Young-diagram inequalities for the SU(5) J₂–J₃ chain

For each n ∈ ℤ, the site aₙ has five states (colours), P swaps two sites, and

H = Σₙ [4 P(aₙ, aₙ₊₂) + 3 P(aₙ, aₙ₊₃)].

Bound the ground-state energy per site, e, in exact rationals.

Bounds are rounded outwards (lower ones down, upper ones up), but values after ≈ are rounded to the nearest. The gap and percentages come from the printed bounds.

Averaged over n, let x = ⟨P(aₙ, aₙ₊₂)⟩ and y = ⟨P(aₙ, aₙ₊₃)⟩, so that e = 4x + 3y. A block here is two groups of sites, with one coupling inside each and one between them. The sum P(A) of all swaps in a group equals Σ(column − row) over the boxes of its Young diagram, which has at most five rows and is written by row lengths. The swaps across are P(A; B) = P(A ∪ B) − P(A) − P(B), and α⊗β → γ gives the diagrams of A, B and A ∪ B. A block's lowest level is a linear inequality on the means, and a linear program combines these.

Single bonds give x ≥ −1 and y ≥ −1, so e ≥ −4 − 3 = −7. Such blocks of three, four, five or six gain nothing in x and y alone.

Bring in the uncoupled p = ⟨P(aₙ, aₙ₊₁)⟩, which must cancel in the end:
- 2P(a₁, a₂; a₄) − P(a₁, a₂) is least for [11]⊗[1] → [111], at 2(−3 + 1) − (−1) = −3, tied with [2]⊗[1] → [21], so 2x + 2y − p ≥ −3.
- P(a₁, a₂, a₅, a₆; a₃, a₄) − P(a₃, a₄) is least for [1111]⊗[2] → [21111], at (−9 + 6 − 1) − 1 = −5, tied with [211]⊗[11] → [21111], [211]⊗[2] → [2211] and [22]⊗[2] → [222], so 4x + 2y + p ≥ −5.
Then e = (2/3)(2x + 2y − p) + (2/3)(4x + 2y + p) + (1/3)y ≥ −2 − 10/3 − 1/3 = −17/3 ≈ −5.6667. An optimal point is x = −2/3, y = −1, p = −1/3.

All two-group blocks of up to six among seven consecutive sites, with 6 unknowns, give e ≥ −118/21 ≈ −5.6190 from 6 inequalities, a separate certificate that is not printed. The uncoupled p was picked with hindsight, by trying subsets of the means in this program's certificate.

From above, take products of antisymmetrized blocks. A swap is −1 inside one, and between blocks its mean is the chance of equal colours. Periods of 1, 2, 3, 4 and 5 sites were searched.
- Single sites, repeated every four sites: give colour 1 to a₁, colour 2 to a₂, colour 3 to a₃ and colour 4 to a₄. Then x = 0 and y = 0, so e ≤ 0.
- Pairs, repeated every four sites: antisymmetrize a₁a₄ in colours {1, 2} and a₃a₆ in colours {3, 4}. Then x = 0 and y = (−2×1 + 2×0)/4 = −1/2, so e ≤ −3/2 = −1.5.
- Up to five sites, repeated every five sites: antisymmetrize a₁a₂a₃a₄a₅ in a singlet. Then x = (−3×1 + 2×1/5)/5 = −13/25 and y = (−2×1 + 3×1/5)/5 = −7/25, so e ≤ −73/25 = −2.92.

Numerically, weighted clusters of 7 sites certify e ≥ −4.923 (0.2 s), and a matrix-product state of bond dimension 32 certifies e ≤ −3.640 (19 s). The gap between the rational bounds −118/21 (from all two-group blocks) and −73/25 is 2.70, about 54% of the best upper bound's depth below the infinite-temperature energy of 1.4.

The matrix-product state has x = −0.647, y = −0.351 and p = −0.309 (uncertified).